Intermediate Hamiltonians for a hollow Gaussian well in two dimensions

In the continuum in two dimensions, H = −∇² + V(r) (ħ = 1, mass ½), with V(r) = −60r²e^(−r²). Bound the lowest level E with |m| = 1 and with |m| = 2, by splitting off a solvable Coulomb Hamiltonian H₀ and projecting the rest on N functions. Errors, in brackets, are relative to the binding energy.

Bounds are rounded outwards (lower ones down, upper ones up), and the Sturmians' κ and Z in the safe direction. Errors come from the printed numbers.

Write H = H₀ + W with W > 0. By Cauchy–Schwarz, W ≥ Σ|i⟩(B⁻¹)ᵢⱼ⟨j| for any N functions, where Bᵢⱼ = ⟨i|1/W|j⟩. Bazley takes H₀'s lowest eigenstates, so the levels are bounded below by those of an N×N matrix, but capped at the first level of H₀ that is left out. Ritz's upper bound uses ⟨i|W|j⟩ in place of B⁻¹. Integrals and eigenvalues are enclosed in interval arithmetic, and errors are measured from the middle of a validated node count's interval. The tables give that matrix's lowest eigenvalue, the cap, and the resulting bounds.

For |m| = 1, −15.12434 < E < −15.12433, and the next level is between −4.361 and −4.360. The base potential −27/r leaves W = 27/r − 60r²e^(−r²). H₀'s levels begin −81, −29.16 and −729/49, and its first two reduced radial functions are r^(3/2) e^(−9r) and (1 − 18r/5)r^(3/2) e^(−27r/5). In the first, ⟨1/W⟩ ≈ 0.00889980, whose inverse 112.362 replaces ⟨W⟩ ≈ 158.728. For N = 2, with normalized functions, B ≈ [[0.00889980, −0.00541978], [−0.00541978, 0.0791194]] and B⁻¹ ≈ [[117.253, 8.03201], [8.03201, 13.1893]].
N | matrix's lowest | cap | lower | Ritz | lower, next level
1 | 31.36 | −29.16 | −29.2 (93%) | 77.8 (614%) | −29.2 (570%)
2 | −17.18 | −729/49 | −17.2 (14%) | −5.8 (62%) | −14.9 (242%)
3 | −16.25 | −9 | −16.3 (7.8%) | −14.39 (4.9%) | −9.00 (106%)
4 | −15.750 | −729/121 | −15.75 (4.1%) | −14.87 (1.7%) | −6.04 (39%)
6 | −15.479 | −3.24 | −15.48 (2.4%) | −15.02 (0.69%) | −6.01 (38%)
The cap sets the lower bound on E at N = 1.

The deeper base −47/r, tuned for N = 6, has the levels −2209/9, −88.36 and −2209/49. In its lowest state, ⟨1/W⟩ ≈ 0.002738766, whose inverse 365.128 replaces ⟨W⟩ ≈ 489.717. For N = 2, with normalized functions, B ≈ [[0.002738766, −0.001063354], [−0.001063354, 0.009190754]] and B⁻¹ ≈ [[382.3013, 44.23159], [44.23159, 113.9225]].
N | matrix's lowest | cap | lower | Ritz | lower, next level
1 | 119.7 | −88.36 | −88.4 (484%) | 245 (1720%) | −88.4 (1930%)
2 | 10.12 | −2209/49 | −45.1 (198%) | 19.8 (231%) | −45.1 (934%)
3 | −12.83 | −2209/81 | −27.3 (81%) | −8.9 (41%) | −27.3 (526%)
4 | −15.12064 | −2209/121 | −18.3 (21%) | −14.96 (1.1%) | −18.3 (320%)
6 | −15.1396 | −2209/225 | −15.140 (0.10%) | −15.106 (0.12%) | −9.82 (125%)
The cap sets the lower bound on E at N = 1, 2, 3 and 4.

Bound Coulomb states are not complete, but the Sturmians Sₙ, which are r^(3/2) e^(−κr) times Laguerre polynomials orthonormal in the weight 1/r, are. With a base −Z/r, they make H₀ + κ² diagonal, with entries 2κ(n + 1.5) − Z for n = 0, 1, …. Projecting W on Sₙ/r then proves E ≥ −κ² if that diagonal plus B⁻¹ is positive, and no omitted entry is negative. Any Z ≥ 25 keeps W positive, and Z is taken about as large as the omitted entries allow. The Ritz column uses its own κ, at which −κ² is its result. For N = 1, κ = 5.4 and Z = 27 give the entries −10.8 and 0, and B⁻¹ ≈ 24.1155 lifts the first to 13. For N = 2, κ = 3.982 and Z = 27.8 give the entries −15.854, −7.89 and 0.074. Then B ≈ [[0.0473812, −0.0217858], [−0.0217858, 0.0963315]], and the sum [[7.70077, 5.32702], [5.32702, 3.69555]] has determinant 0.081.
N | κ | Z | lower | Sturmian Ritz | time
1 | 5.4 | 27 | −29.2 (93%) | −7.3 (52%) | 0.1 s
2 | 3.982 | 27.8 | −15.86 (4.9%) | −12.7 (16%) | 0.3 s
3 | 3.919 | 35.2 | −15.36 (1.6%) | −14.66 (3.1%) | 0.5 s
4 | 3.8976 | 42 | −15.192 (0.45%) | −14.72 (2.7%) | 0.6 s
6 | 3.8902 | 58 | −15.1337 (0.062%) | −15.072 (0.35%) | 0.9 s
From below, six Sturmians beat the best result with six bound states.

For |m| = 2, −12.11868 < E < −12.11867, and the next level is between −1.676 and −1.675. With the base −27/r, H₀'s levels begin −29.16, −729/49 and −9, and its first two reduced radial functions are r^(5/2) e^(−27r/5) and (1 − 54r/35)r^(5/2) e^(−27r/7). In the first, ⟨1/W⟩ ≈ 0.0488674, whose inverse 20.4635 replaces ⟨W⟩ ≈ 45.7020. For N = 2, with normalized functions, B ≈ [[0.04886741, −0.06143137], [−0.06143137, 0.2533427]] and B⁻¹ ≈ [[29.4366, 7.13788], [7.13788, 5.67804]].
N | matrix's lowest | cap | lower | Ritz | lower, next level
1 | −8.70 | −729/49 | −14.9 (23%) | 16.6 (237%) | −14.9 (789%)
2 | −13.029 | −9 | −13.03 (7.5%) | −11.60 (4.3%) | −9.00 (437%)
3 | −12.896 | −729/121 | −12.90 (6.4%) | −11.69 (3.5%) | −6.03 (260%)
4 | −12.877 | −729/169 | −12.88 (6.3%) | −11.69 (3.5%) | −4.32 (158%)
6 | −12.875 | −729/289 | −12.88 (6.3%) | −11.70 (3.5%) | −2.53 (51%)
The cap sets the lower bound on E at N = 1.

The deeper base −58/r, tuned for N = 6, has the levels −134.56, −3364/49 and −3364/81. In its lowest state, ⟨1/W⟩ ≈ 0.00462451, whose inverse 216.239 replaces ⟨W⟩ ≈ 265.006. For N = 2, with normalized functions, B ≈ [[0.004624514, −0.001828113], [−0.001828113, 0.01233135]] and B⁻¹ ≈ [[229.700, 34.0529], [34.0529, 86.1424]].
N | matrix's lowest | cap | lower | Ritz | lower, next level
1 | 81.68 | −3364/49 | −68.7 (467%) | 131 (1180%) | −68.7 (4000%)
2 | 4.67 | −3364/81 | −41.6 (243%) | 13.9 (215%) | −41.6 (2380%)
3 | −11.414 | −3364/121 | −27.9 (130%) | −9.8 (19%) | −27.9 (1570%)
4 | −12.0809 | −3364/169 | −20.0 (65%) | −11.78 (2.8%) | −20.0 (1090%)
6 | −12.12844 | −3364/289 | −12.1285 (0.081%) | −12.060 (0.48%) | −11.65 (595%)
The cap sets the lower bound on E at N = 1, 2, 3 and 4.

With Sturmians, the entries are 2κ(n + 2.5) − Z. For N = 1, κ = 3.86 and Z = 27 give the entries −7.7 and 0.02, and B⁻¹ ≈ 10.7774 lifts the first to 3.1. For N = 2, κ = 3.547 and Z = 31.9 give the entries −14.165, −7.071 and 0.023. Then B ≈ [[0.0606847, −0.0257053], [−0.0257053, 0.0743504]], and the sum [[5.14093, 6.67467], [6.67467, 8.68647]] has determinant 0.11.
N | κ | Z | lower | Sturmian Ritz | time
1 | 3.86 | 27 | −14.9 (23%) | −8.4 (31%) | 0.1 s
2 | 3.547 | 31.9 | −12.59 (3.9%) | −11.28 (6.9%) | 0.3 s
3 | 3.501 | 38 | −12.26 (1.2%) | −11.44 (5.6%) | 0.5 s
4 | 3.4881 | 45 | −12.167 (0.40%) | −11.90 (1.8%) | 0.6 s
6 | 3.4823 | 59 | −12.1265 (0.065%) | −12.040 (0.65%) | 1.4 s
From below, six Sturmians beat the best result with six bound states.